Quantum Max Cut on a graph with 10 vertices and 18 edges

On 10 qubits, hᵢⱼ = (1 − SWAPᵢⱼ)/2 projects on a singlet. Bound the top eigenvalue λ of Σ hᵢⱼ over the 18 edges 1–2, 1–3, 1–7, 2–3, 2–8, 3–4, 3–7, 4–5, 4–6, 5–6, 5–7, 6–7, 6–9, 7–8, 7–10, 8–9, 8–10, 9–10.

Bounds are rounded outwards (lower ones down, upper ones up). Percentages come from the printed bounds, and the share of λ that the matching achieves is rounded down.

Any state's score bounds λ from below. A maximum cut, {1,3,5,6,8,10} | {2,4,7,9}, misses 1–3, 5–6, 8–10, and scores 15/2 as a product state. Singlets on the matching 1–3, 2–8, 4–5, 6–9, 7–10 leave 1/4 on the other edges, and score 5 + 13/4 = 8.25.

From above, a star of d edges has Σh ≤ (d+1)/2, so the positive parts of 2⟨h⟩ − 1 form a fractional matching. Its dual, yᵢ + yⱼ ≥ 1 with y = 1/2 on every vertex, gives λ ≤ (18 + 5)/2 = 11.5.

Squares of Hermitian operators are nonnegative, and expand by h² = h and {hᵢⱼ, hᵢₖ} = (hᵢⱼ + hᵢₖ − hⱼₖ)/2. Images are under the 3 symmetries generated by (1 5 10)(2 4 9)(3 6 8).
  (2 − (h₁,₂ + h₂,₃ + h₂,₈))² = 4 − 2(h₁,₂ + h₂,₃ + h₂,₈) − 0.5(h₁,₃ + h₁,₈ + h₃,₈), weight 72, 3 images
  (7 − 2(h₁,₇ + h₃,₇ + h₅,₇ + h₆,₇ + h₇,₈ + h₇,₁₀))² ≤ 49 − 14(h₁,₇ + h₃,₇ + h₅,₇ + h₆,₇ + h₇,₈ + h₇,₁₀) − 2(h₁,₃ + h₅,₆ + h₈,₁₀) (non-edges dropped), weight 3
  (3 − 2(h₁,₃ + h₁,₇ + h₃,₇))² = 9 − 6(h₁,₃ + h₁,₇ + h₃,₇), weight 17, 3 images
The weighted sum is ≥ 0, with constant 3×72×4 + 3×49 + 3×17×9 = 1470. Dropping non-edges, each coefficient of −h should reach 144:
  1–2, 4–5, 9–10: 72×2 = 144
  1–3, 5–6, 8–10: 72×0.5 + 3×2 + 17×6 = 144
  1–7, 5–7, 7–10: 3×14 + 17×6 = 144
  2–3, 4–6, 8–9: 72×2 = 144
  2–8, 3–4, 6–9: 72×2 = 144
  3–7, 6–7, 7–8: 3×14 + 17×6 = 144
So λ ≤ 1470/144 < 10.2084.

Diagonalization certifies 9.33685 ≤ λ ≤ 9.33686. Measured from the lower end, the stars are 23% off and these squares 9.3%. At level k of a hierarchy, a semidefinite program finds the best sum of squares of degree-k polynomials in Paulis or swaps:
  Pauli level 1 (15 moments): λ ≤ 13.5001, 45% off
  swap level 1 (225 moments): λ ≤ 9.5782, 2.6% off
  Pauli level 2 (225 moments, 0.1 s): λ ≤ 9.4234, 0.93% off
  swap level 1 plus products of two edges (961 moments, 3 s): λ ≤ 9.33686, <0.001% off

Uncertified ⟨h⟩ at swap level 1 (in brackets, the top eigenstate), for one edge of each symmetry class: 0.59 (0.69) on 1–2, 0.32 (0.05) on 1–3, 0.54 (0.56) on 1–7, 0.51 (0.57) on 2–3, 0.74 (0.68) on 2–8, 0.49 (0.56) on 3–7.

Total spin 5 scores 0. For each lower total spin S, the top eigenvalue, and its bound from swap level 1 with ⟨hS²⟩ = S(S+1)⟨h⟩ imposed:
  S = 4, irrep [9,1], dimension 10 − 1 = 9: x/2 ≈ 3.781, where x² − 11x + 26 = 0; bound 3.781
  S = 3, irrep [8,2], dimension 45 − 10 = 35: 6.235; bound 6.366
  S = 2, irrep [7,3], dimension 120 − 45 = 75: 8.126; bound 8.333
  S = 1, irrep [6,4], dimension 210 − 120 = 90: 9.337; bound 9.455
  S = 0, irrep [5,5], dimension 252 − 210 = 42: 9.195; bound 9.429
Only S = 0 and 1 have bounds reaching λ.

By the printed squares alone, the matching achieves 8.25/10.2084 ≥ 80.8% of λ.